Free energy of a three-state model with exclusions on the square lattice

Each site of the infinite square lattice is in one of the states a, b, c. Nearest neighbours may not form the pairs ac or bb, in either order. The states have activities (1, 3, 2). Bound κ = lim Z^(1/N), where Z sums these weights on a rectangle of N sites with free boundaries. The free energy per site is −kT ln κ.

Bounds are rounded outwards (lower ones down, upper ones up). Gaps and percentages come from the printed numbers.

Let λₙ and μₙ be the growth factors of Z per row on an open strip and on a cylinder, with rows of n sites. Building Z column by column instead uses a matrix S that is symmetric, because the weights are mirror symmetric. Rayleigh's principle for S, with half of a strip as trial vector, gives κ^(n−m) ≥ λₙ/λₘ for odd m < n, and tr Sⁿ gives κⁿ ≤ μₙ for even n (Calkin–Wilf).

Each growth factor is the top eigenvalue of a transfer matrix T. Rows equivalent under spatial symmetry form one class. Entry (i, j) sums the weights of all rows of class j that can follow one of class i. Rows that are forbidden, or that nothing can follow, are left out.

Strip of 1, on a, b, c: T = [1 3 0; 1 0 2; 0 3 2], so λ₁ = 4.
Strip of 2, on aa, ab, bc, cc: T = [1 6 0 0; 1 3 6 0; 0 3 6 4; 0 0 12 4] has the characteristic factor x³ − 14x² − 5x + 216, so λ₂ ≈ 13.127. Closing it changes nothing, so μ₂ = λ₂.
Strip of 3, on aaa, aab, aba, abc, bab, bcb, bcc, cbc, ccc: T = [1 6 3 0 9 0 0 0 0; 1 3 3 6 0 0 0 0 0; 1 6 0 0 9 18 0 0 0; 0 3 0 0 9 18 12 0 0; 1 0 3 12 0 0 0 12 0; 0 0 3 12 0 0 0 12 8; 0 0 0 6 0 0 12 12 8; 0 0 0 0 9 18 24 0 8; 0 0 0 0 0 18 24 12 8] maps (6, 5, 17, 25, 20, 29, 34, 43, 51) to (267, 222, 738, 1125, 873, 1275, 1482, 1926, 2262), so 738/17 ≤ λ₃ ≤ 1125/25. Numerically, λ₃ ≈ 44.196.
Cylinder of 3, on aaa, aab, bcc, ccc: T = [1 9 0 0; 1 6 0 0; 0 0 24 8; 0 0 36 8] has the characteristic factor x² − 32x − 96, so μ₃ = 16 + 4√22 ≈ 34.762.
Strip of 4, on aaaa, aaab, aaba, aabc, abab, abcb, abcc, baab, babc, bcbc, bccb, bccc, cbcc, cccc: T = [1 6 6 0 18 0 0 9 0 0 0 0 0 0; 1 3 6 6 9 0 0 0 18 0 0 0 0 0; 1 6 3 0 9 18 0 9 0 0 0 0 0 0; 0 3 0 0 9 18 12 9 0 0 0 0 0 0; 1 3 3 6 9 18 0 0 18 36 0 0 0 0; 0 0 3 6 9 18 0 0 18 36 0 24 0 0; 0 0 0 6 0 0 0 0 18 36 36 24 0 0; 1 0 6 12 0 0 0 0 0 0 0 0 0 0; 0 3 0 0 9 18 12 0 18 36 0 0 24 0; 0 0 0 0 9 18 12 0 18 36 0 24 24 16; 0 0 0 0 0 0 24 0 0 0 0 0 48 16; 0 0 0 0 0 18 12 0 0 36 0 24 48 16; 0 0 0 0 0 0 0 0 18 36 36 48 24 16; 0 0 0 0 0 0 0 0 0 72 36 48 48 16] maps (11, 21, 19, 27, 75, 106, 115, 3, 116, 175, 114, 190, 207, 268) to (1628, 3113, 2804, 4053, 11264, 15750, 17214, 449, 17382, 26167, 16984, 28372, 30868, 40048), so 2804/19 ≤ λ₄ ≤ 11264/75. Numerically, λ₄ ≈ 149.34.
Cylinder of 4, on aaaa, aaab, abab, abcb, bcbc, bccc, cccc: T = [1 12 18 0 0 0 0; 1 9 9 18 0 0 0; 1 6 9 36 36 0 0; 0 3 9 36 36 24 0; 0 0 9 36 36 48 16; 0 0 0 18 36 72 16; 0 0 0 0 72 96 16] maps (7, 12, 45, 63, 96, 103, 138) to (961, 1654, 6208, 8637, 13281, 14214, 19008), so 8637/63 ≤ μ₄ ≤ 13281/96. Numerically, μ₄ ≈ 137.95.

Each eigenvalue lies between a Rayleigh quotient and the largest ratio (Tv)ᵢ/vᵢ of a positive vector (Collatz–Wielandt), and what follows uses those enclosures unrounded, or the exact values. The table takes the best m, and gives the least gap so far in ln κ over the estimated entropy, Δ ≈ 0.42 per site.
n | m | κ ≥ | κ ≤ | gap/Δ | time
2 | 1 | 3.2818 | 3.6232 | 24% | <0.01 s
3 | 1 | 3.3239 | – | 21% | <0.01 s
4 | 3 | 3.3791 | 3.4272 | 3.4% | <0.01 s
5 | 3 | 3.3802 | – | 3.3% | <0.01 s
6 | 5 | 3.3819 | 3.3979 | 1.1% | <0.01 s
7 | 5 | 3.3820 | – | 1.1% | <0.01 s
8 | 7 | 3.3821 | 3.3890 | 0.49% | 0.05 s
9 | 7 | 3.3821 | – | 0.49% | 0.05 s
10 | 9 | 3.3822 | 3.3856 | 0.24% | 0.8 s
11 | 9 | 3.3822 | – | 0.24% | 0.9 s
12 | 11 | 3.3822 | 3.3840 | 0.13% | 9 s

Parity matters here: μ₃^(1/3) = 3.264 is below κ.

Altogether 1.21852 ≤ ln κ ≤ 1.21906. Averaging each interaction independently, like Pauling, gives κ ≈ 6 × (23/36)² = 2.4491, whose logarithm lies 77% of Δ below the lower bound.